Temple's inequality for the three-state quantum Potts model on a square

The bonds ⟨ij⟩ are 1–2, 1–4, 2–3, 3–4. Each site has one of three colours. A bond with equal colours has energy J, and each change of one site's colour has amplitude −h. Enclose the lowest eigenvalue E₀ for
  (a) J = 3; h = 2
  (b) J = 4; h = 1
  (c) J = 2; h = 1

Bounds on energies and overlaps are rounded outwards (lower ones down, upper ones up). Percentages come from the rounded numbers as printed.

(a) No off-diagonal element is positive, so by Perron–Frobenius some ground state is nonnegative and has every symmetry. Up to the site permutations (1 2 3 4) and (1 3), and renaming the colours, the amplitudes (with their weights) are ψ₁ on AAAA (3), ψ₂ on AAAB (24), ψ₃ on AABB (12), ψ₄ on AABC (24), ψ₅ on ABAB (6), ψ₆ on ABAC (12). The weight w counts the configurations that share an amplitude. H is symmetric for the squared norm Σ wψ², and ⟨H⟩ = Σ wψ(Hψ)/Σ wψ². On the amplitudes, H acts as
  (Hψ)₁ = 12ψ₁ − 16ψ₂
  (Hψ)₂ = −2ψ₁ + 4ψ₂ − 4ψ₃ − 4ψ₄ − 2ψ₅ − 2ψ₆
  (Hψ)₃ = −8ψ₂ + 6ψ₃ − 8ψ₄
  (Hψ)₄ = −4ψ₂ − 4ψ₃ − ψ₄ − 4ψ₆
  (Hψ)₅ = −8ψ₂ − 8ψ₆
  (Hψ)₆ = −4ψ₂ − 8ψ₄ − 4ψ₅

Delete row and column 6. What is left maps (3, 4, 5, 5, 4) to (−28, −38, −42, −41, −32), so none of its levels is below the smallest entry-by-entry ratio of the second vector to the first (Barta). By interlacing, the second level of these equations is at least β = −19/2. Then ⟨(H − E₀)(H − β)⟩ ≥ 0 gives E₀ ≥ ⟨H⟩ − σ²/(β − ⟨H⟩), for a state of variance σ² with ⟨H⟩ < β (Temple), while E₀ ≤ ⟨H⟩.

ψ = (1, 2, 2, 2, 3, 3) has Hψ = (−20, −22, −20, −30, −40, −36), and
  ⟨ψ|ψ⟩ = 3 + 96 + 48 + 96 + 54 + 108 = 405
  ⟨ψ|Hψ⟩ = −60 − 1056 − 480 − 1440 − 720 − 1296 = −5052
  ⟨Hψ|Hψ⟩ = 1200 + 11616 + 4800 + 21600 + 9600 + 15552 = 64368
So ⟨H⟩ = −5052/405 = −1684/135 ≤ −12.4740 and σ² = 64368/405 − (5052/405)² ≈ 3.3308. In terms of the three sums, Temple's bound is (β⟨ψ|Hψ⟩ − ⟨Hψ|Hψ⟩)/(β⟨ψ|ψ⟩ − ⟨ψ|Hψ⟩), so E₀ ≥ [−(19/2)·(−5052) − 64368]/[−(19/2)·405 + 5052] ≥ −13.5941.

ψ = (6, 9, 9, 11, 15, 15) has Hψ = (−72, −116, −106, −143, −192, −184), and
  ⟨ψ|ψ⟩ = 108 + 1944 + 972 + 2904 + 1350 + 2700 = 9978
  ⟨ψ|Hψ⟩ = −1296 − 25056 − 11448 − 37752 − 17280 − 33120 = −125952
  ⟨Hψ|Hψ⟩ = 15552 + 322944 + 134832 + 490776 + 221184 + 406272 = 1591560
So ⟨H⟩ = −125952/9978 ≤ −12.6229 and σ² = 1591560/9978 − (125952/9978)² ≈ 0.1675. Then E₀ ≥ [−(19/2)·(−125952) − 1591560]/[−(19/2)·9978 + 125952] ≥ −12.6767. This state's squared overlap with the ground state is at least (β − ⟨H⟩)/(β − E₀) (Eckart), and so by the lower bound at least 0.983.

Hence −12.6767 ≤ E₀ ≤ −12.6229, a gap of 0.43% of the trial energy's depth below the best unsymmetrized configuration (at 0). Numerically (uncertified) E₀ ≈ −12.6299, so the lower bound has 87% of the slack.

(b) Now
  (Hψ)₁ = 16ψ₁ − 8ψ₂
  (Hψ)₂ = −ψ₁ + 7ψ₂ − 2ψ₃ − 2ψ₄ − ψ₅ − ψ₆
  (Hψ)₃ = −4ψ₂ + 8ψ₃ − 4ψ₄
  (Hψ)₄ = −2ψ₂ − 2ψ₃ + 2ψ₄ − 2ψ₆
  (Hψ)₅ = −4ψ₂ − 4ψ₆
  (Hψ)₆ = −2ψ₂ − 4ψ₄ − 2ψ₅

Delete row and column 6. What is left maps (1, 1, 1, 1, 2) to (8, 0, 0, −2, −4), so β = −2.

ψ = (0, 1, 1, 2, 4, 4) has Hψ = (−8, −7, −4, −8, −20, −18), and
  ⟨ψ|ψ⟩ = 24 + 12 + 96 + 96 + 192 = 420
  ⟨ψ|Hψ⟩ = −168 − 48 − 384 − 480 − 864 = −1944
  ⟨Hψ|Hψ⟩ = 192 + 1176 + 192 + 1536 + 2400 + 3888 = 9384
So ⟨H⟩ = −1944/420 = −162/35 ≤ −4.6285 and σ² = 9384/420 − (1944/420)² ≈ 0.9192. Then E₀ ≥ [−2·(−1944) − 9384]/[−2·420 + 1944] = −229/46 ≥ −4.9783.

ψ = (2, 4, 3, 6, 14, 13) has Hψ = (0, −19, −16, −28, −68, −60), and
  ⟨ψ|ψ⟩ = 12 + 384 + 108 + 864 + 1176 + 2028 = 4572
  ⟨ψ|Hψ⟩ = −1824 − 576 − 4032 − 5712 − 9360 = −21504
  ⟨Hψ|Hψ⟩ = 8664 + 3072 + 18816 + 27744 + 43200 = 101496
So ⟨H⟩ = −21504/4572 = −1792/381 ≤ −4.7034 and σ² = 101496/4572 − (21504/4572)² ≈ 0.0774. Then E₀ ≥ [−2·(−21504) − 101496]/[−2·4572 + 21504] = −2437/515 ≥ −4.7321. This state's squared overlap with the ground state is at least 0.989.

Hence −4.7321 ≤ E₀ ≤ −4.7034, a gap of 0.61% of the trial energy's depth below the best unsymmetrized configuration (at 0). Numerically E₀ ≈ −4.7083, so the lower bound has 83% of the slack.

(c) Now
  (Hψ)₁ = 8ψ₁ − 8ψ₂
  (Hψ)₂ = −ψ₁ + 3ψ₂ − 2ψ₃ − 2ψ₄ − ψ₅ − ψ₆
  (Hψ)₃ = −4ψ₂ + 4ψ₃ − 4ψ₄
  (Hψ)₄ = −2ψ₂ − 2ψ₃ − 2ψ₆
  (Hψ)₅ = −4ψ₂ − 4ψ₆
  (Hψ)₆ = −2ψ₂ − 4ψ₄ − 2ψ₅

Delete row and column 6. What is left maps (1, 1, 1, 1, 1) to (0, −3, −4, −4, −4), so β = −4.

ψ = (1, 2, 2, 3, 4, 4) has Hψ = (−8, −13, −12, −16, −24, −24), and
  ⟨ψ|ψ⟩ = 3 + 96 + 48 + 216 + 96 + 192 = 651
  ⟨ψ|Hψ⟩ = −24 − 624 − 288 − 1152 − 576 − 1152 = −3816
  ⟨Hψ|Hψ⟩ = 192 + 4056 + 1728 + 6144 + 3456 + 6912 = 22488
So ⟨H⟩ = −3816/651 = −1272/217 ≤ −5.8617 and σ² = 22488/651 − (3816/651)² ≈ 0.1837. Then E₀ ≥ [−4·(−3816) − 22488]/[−4·651 + 3816] = −602/101 ≥ −5.9604.

ψ = (5, 8, 7, 10, 16, 15) has Hψ = (−24, −46, −44, −60, −92, −88), and
  ⟨ψ|ψ⟩ = 75 + 1536 + 588 + 2400 + 1536 + 2700 = 8835
  ⟨ψ|Hψ⟩ = −360 − 8832 − 3696 − 14400 − 8832 − 15840 = −51960
  ⟨Hψ|Hψ⟩ = 1728 + 50784 + 23232 + 86400 + 50784 + 92928 = 305856
So ⟨H⟩ = −51960/8835 = −3464/589 ≤ −5.8811 and σ² = 305856/8835 − (51960/8835)² ≈ 0.0307. Then E₀ ≥ [−4·(−51960) − 305856]/[−4·8835 + 51960] = −8168/1385 ≥ −5.8975. This state's squared overlap with the ground state is at least 0.991.

Hence −5.8975 ≤ E₀ ≤ −5.8811, a gap of 0.28% of the trial energy's depth below the best unsymmetrized configuration (at 0). Numerically E₀ ≈ −5.8851, so the lower bound has 76% of the slack.